Stretching zero-point energy of diiodogermane

Consider the 4 bonds of diiodogermane (SMILES [I][GeH2][I]), leaving out all other motion: 1 and 2 are Ge–I (2.543 Å, a = 1.34 Å⁻¹); 3 and 4 are Ge–H (1.538 Å, a = 1.47 Å⁻¹). With Δrᵢ a bond's extension and aᵢ its Morse parameter, let xᵢ = aᵢΔrᵢ ∈ ℝ, pᵢ = −i∂/∂xᵢ and yᵢ = 1 − exp(−xᵢ). Wilson's kinetic matrix and B3LYP/def2-SVP force constants, rounded and without couplings under 0.4%, give symmetric matrices g and f. In cm⁻¹, H = p·gp + y·fy, with

p·gp = 0.648(p₁² + p₂²) + 36.6(p₃² + p₄²) − 0.3p₁p₂ − 0.28(p₁p₃ + p₁p₄ + p₂p₃ + p₂p₄) − 0.39p₃p₄,
y·fy = 23200(y₁² + y₂²) + 31400(y₃² + y₄²) + 2800y₁y₂ − 280y₃y₄.

Bound its lowest eigenvalue E. All claims are about this model, not about experiment.

Bounds, including any figure marked "at least", are rounded outwards (lower ones down, upper ones up); within lower bounds, ε and d·η/2 are rounded up, and the bonds' energies down, while the full N is shrunk slightly. The percentages below come from the printed numbers.

Uncoupled, each bond would be a Morse oscillator with energy √(gᵢᵢfᵢᵢ) − gᵢᵢ/4, in all 2·122.450 + 2·1062.876 = 2370.652. Since |2gᵢⱼpᵢpⱼ| ≤ ε(gᵢᵢpᵢ² + gⱼⱼpⱼ²) for ε = |gᵢⱼ|/√(gᵢᵢgⱼⱼ), and likewise for f, paying for the cross terms leaves the shares (0.71, 0.71, 0.936, 0.936) of the gᵢᵢ and (0.939, 0.939, 0.995, 0.995) of the fᵢᵢ. So E ≥ 2·99.99 + 2·1025.99 = 2251.96, and with one quantum in bond 1 the next level is at least 2451.27.

Completing a square with any vector field F(x) gives p·gp ≥ div F − F·g⁻¹F. Take F = N(y − η) for a matrix N with diagonal d, so that div F = Σdᵢ(1 − yᵢ), and put η = f⁻¹d/2. What remains is a quadratic form, and

E ≥ tr N − d·η/2 whenever f − Nᵀg⁻¹N ⪰ 0.

For N = diag(99.3, 99.3, 1054.8, 1054.8) that matrix has the pivots 7080, 6290, 654, 10.9, and E ≥ 2308.2 − 18.00. The choice N = √(gf) makes the matrix vanish. Its trace is half the sum of the harmonic frequencies 220.9, 263.8, 2133.6, 2154.5, which before their rounding is at least 2386.4137. It has d = (121.19, 121.19, 1072.02, 1072.02) and η = (0.00246, 0.00246, 0.0171, 0.0171), whose unrounded values give d·η/2 ≤ 18.6802. A rounded version that passes the test exactly is N = [121.18, −10.7, −3.72, −3.72; −10.7, 121.18, −3.72, −3.72; −2.93, −2.93, 1071.95, −5.26; −2.93, −2.93, −5.26, 1071.95], which gives 2367.58.

From above, take the product of exp(−bᵢ(1 − mᵢ)xᵢ + bᵢyᵢ), with b = (189.2, 189.2, 29.29, 29.29) and means ⟨y⟩ = m = (0.00249, 0.00249, 0.0171, 0.0171). Its energy is 1175.98 (kinetic) + 1176.02 (variances) + 18.59 (m·fm). Ritz's method multiplies it by polynomials in y. Each distance below is to the best opposite bound, 2367.73618 or 2367.73645, relative to the anharmonic correction 18.6802.

method | bound | distance | time
N diagonal | ≥ 2290.20 | 415% | 20 ms
N full (16 entries) | ≥ 2367.7335 | 0.016% | 6 ms
degree 0 (1 function) | ≤ 2370.6 | 15% | 20 ms
degree 2 (15 functions) | ≤ 2367.777 | 0.22% | 20 ms
degree 4 (70 functions) | ≤ 2367.73706 | 0.0047% | 30 ms
degree 6 (210 functions) | ≤ 2367.73645 | 0.0014% | 40 ms

Temple's inequality, with the variance 0.02092 at degree 6 and the next level's bound 2451.27, gives E ≥ 2367.73618. That beats the full N. So 2367.73618 ≤ E ≤ 2367.73645 for diiodogermane, and the uncoupled value is too high by at least 2.9.

Forcing some entries of N to zero, and maximizing its trace again, shows what the 3 kinds of pair with the largest |NᵢⱼNⱼᵢ| are worth; the loss is the fall in the lower bound. Couplings are relative to the geometric mean of the diagonal, and the correlation of the y's is the Ritz state's.

pairs | bonds | in g | in f | correlation | loss
(1,2) | Ge–I, Ge–I | −0.231 | 0.060 | −0.148 | 21
(3,4) | Ge–H, Ge–H | −0.005 | −0.004 | −0.0004 | 10
(1,3) (1,4) (2,3) (2,4) | Ge–I, Ge–H | −0.029 | 0 | −0.009 | 23

For other masses, recalculate the full N, and the Ritz value at degree 6 with b and m adapted to the new g. A deuteron on bond 3 makes g₃₃ = 18.54 and 2063.1374 ≤ E ≤ 2063.1405.

Gaps and ratios use the printed bounds unless stated. Intermediate decimals and uncertified values are each rounded from full precision. The final lower bound is from Temple's inequality. The rounded N that is printed proves less.